Band minimum with Raman-type spin–orbit coupling, in a rectangular lattice with plane group pg

A spin-½ particle in the infinite plane has H = p² + 0.5 p₁σy + 0.05 σz + V, where p₁ and p₂ are the components of −i∇ along ∇x and across it (on the side of ∇y), and

V = −0.5 C₁ + 0.6 C₂ + C₃ + 0.4 C₄
C₁ = cos x
C₂ = sin x sin y
C₃ = sin x cos y
C₄ = sin 2x sin y

The coordinates are the phases bᵢ·r of the cell's reciprocal basis, so ∇² = ∂x² + 1.5∂y², with energies in units of ħ²b₁²/2m. Reciprocal vectors G = (h, j) have integer entries, and |G|² = h² + 1.5j². Bound its least energy E₁ over all Bloch vectors. Γ is the point k = 0.

Bounds are rounded outwards (lower ones down, upper ones up), and squared distances are rounded up. Percentages come from the printed numbers.

Term by term V ≥ −(0.5×1 + 0.6×1 + 1×1 + 0.4×1) = −2.5, and subdividing the cell proves V ≥ v = −1.49. First bound E₀, the least energy of p² + V, whose eigenfunction is positive and so fully symmetric.

function | t = p² | mean square
f₁ = 1 | 0 | 1
f₂ = cos x | 1 | 1/2
f₃ = sin x sin y | 2.5 | 1/4
f₄ = sin x cos y | 2.5 | 1/4
f₅ = cos 2x | 4 | 1/2
f₆ = sin 2x sin y | 5.5 | 1/4
f₇ = sin 2x cos y | 5.5 | 1/4
f₈ = sin 3x sin y | 10.5 | 1/4

C₁f₁ = f₂
C₂f₁ = f₃
C₃f₁ = f₄
C₄f₁ = f₆
Vf₁ = −0.5 f₂ + 0.6 f₃ + f₄ + 0.4 f₆
C₁f₂ = (1/2) f₁ + (1/2) f₅
C₂f₂ = (1/2) f₆
C₃f₂ = (1/2) f₇
C₄f₂ = (1/2) f₃ + (1/2) f₈
Vf₂ = −0.25 f₁ + 0.2 f₃ − 0.25 f₅ + 0.3 f₆ + 0.5 f₇ + 0.2 f₈

Orthogonal to f₁ and f₂, p² + V ≥ t + v ≥ 2.5 − 1.49 = 1.01. So E = −0.375 is a lower bound if the Schur complement of p² + V − E on f₁ and f₂ is nonnegative. Each other function lowers that by at most the product of its couplings over t + v − E, which leaves [[a, b], [b, c]], with
a = 0.375 − 0.34/1.385 − 0.04/4.385 ≥ 0.1203
c = 0.6875 − 0.01/1.385 − 0.03125/2.885 − 0.085/4.385 − 0.01/9.385 ≥ 0.6489
|b| = |−0.25 − 0.03/1.385 − 0.03/4.385| ≤ 0.2786
As a > 0 and ac ≥ b², E₀ ≥ −0.375. From above, f₁ + u f₂ has energy (−0.5 u + 0.5 u²)/(1 + 0.5 u²), and u = 0.45 gives E₀ ≤ −0.112. More functions give −0.25463 ≤ E₀ ≤ −0.25462.

Without V the least energy is min [p² − √(0.25 p² + 0.0025)] = −0.0725, so E₁ ≥ −1.5625. Multiplying the minimizing spinor plane wave by that eigenfunction gives E₁ ≤ E₀ − 0.0725 ≤ −0.3271. Completing squares, H = (p₁ + 0.25σy)² + p₂² − 0.0625 + 0.05σz + V. A gauge field, even a matrix one, can't bring the kinetic energy below that of the spinor's modulus, so this diamagnetic inequality gives E₁ ≥ E₀ − 0.0625 − 0.05 ≥ −0.3672. Or give a share s of p² to the spin terms and the rest to V, and add the two parts' least energies. These rows include the best of s = 0.1, 0.2, …, 0.9:

s | spin part ≥ | lattice part ≥ | E₁ ≥
0.2 | −0.3145 | −0.3064 | −0.6209
0.4 | −0.1603 | −0.3808 | −0.5411
0.6 | −0.1102 | −0.4961 | −0.6063

V's symmetries, with the spin turned to match and time reversed for each reflection, leave 1/2 of the zone, a quadrilateral with corners X = (1/2, 0), X′ = (−1/2, 0), S = (1/2, 1/2) and S′ = (−1/2, 1/2). Keep 142 spinor waves, and use H ≥ p² − 0.5 |p| − 1.54 on the rest, with |p| ≥ |G| − max |k|, in a Schur complement at energy 0.7, to get a lower matrix. Cut the domain into cells, and let μ be the lower matrix's least eigenvalue at k, which is at most the lowest band there. For any point c, μ − |k − c|² is concave in k, so its least value at the corners bounds the whole cell. With rounded entries, eight triangles give E₁ ≥ −0.3882:

corners | μ there | c | squared distance to c | least difference
(−1/4, 0), X′, (−1/4, 1/8) | −0.3363, −0.3192, −0.3156 | (−0.34, 0.01) | 0.0083, 0.0258, 0.0280 | −0.3450
(0, 0), (−1/4, 0), (−1/4, 1/8) | −0.3306, −0.3363, −0.3156 | (−0.14, 0.01) | 0.0198, 0.0123, 0.0320 | −0.3504
(0, 0), (−1/4, 1/8), (0, 1/4) | −0.3306, −0.3156, −0.2495 | (−0.1, 0.05) | 0.0138, 0.0310, 0.0700 | −0.3466
(0, 1/4), X′, S′ | −0.2495, −0.3192, −0.0208 | (−0.3, 0.1) | 0.1238, 0.0550, 0.2800 | −0.3742
(0, 1/4), S, S′ | −0.2495, −0.0208, −0.0208 | (0, 0.4) | 0.0338, 0.2650, 0.2650 | −0.2858
(1/4, 1/8), (0, 0), (0, 1/4) | −0.3156, −0.3306, −0.2495 | (0.1, 0.05) | 0.0310, 0.0138, 0.0700 | −0.3466
X, (0, 0), (1/4, 1/8) | −0.3192, −0.3306, −0.3156 | (0.24, 0) | 0.0676, 0.0576, 0.0236 | −0.3882
X, S, (0, 1/4) | −0.3192, −0.0208, −0.2495 | (0.3, 0.1) | 0.0550, 0.2800, 0.1238 | −0.3742

Ritz's value at about (0.215, 0), found by the bisection below, gives E₁ ≤ −0.336652. The slack is the distance to the best upper bound, as a share of E₀ − E₁ ≈ 0.0820. Now bisect the worst cell repeatedly, each half keeping its parent's bound if that is better. Here the corner values and distances aren't rounded.

method | E₁ ≥ | slack | time
diamagnetic | −0.3672 | 37% | –
sharing, s = 0.4 | −0.5411 | 249% | –
two triangles | −0.5731 | 288% | 43 ms
eight triangles | −0.3875 | 62% | 0.2 s
30 triangles | −0.3389 | 2.7% | 1.0 s
120 triangles | −0.336653 | 0.0012% | 4.4 s

So −0.336653 ≤ E₁ ≤ −0.336652. At Γ the band is at least −0.3306, so the minimum isn't there. The spin terms gain between 1.13 and 1.14 times what they do without V. At other couplings:

spin–orbit terms times | E₀ − E₁ | without V | a near-best k
0.5 | [0.0559, 0.0560] | 0.0500 | (0, 0)
1 | [0.0820, 0.0821] | 0.0725 | (0.21, 0)
1.5 | [0.1592, 0.1594] | 0.1451 | (0.50, 0)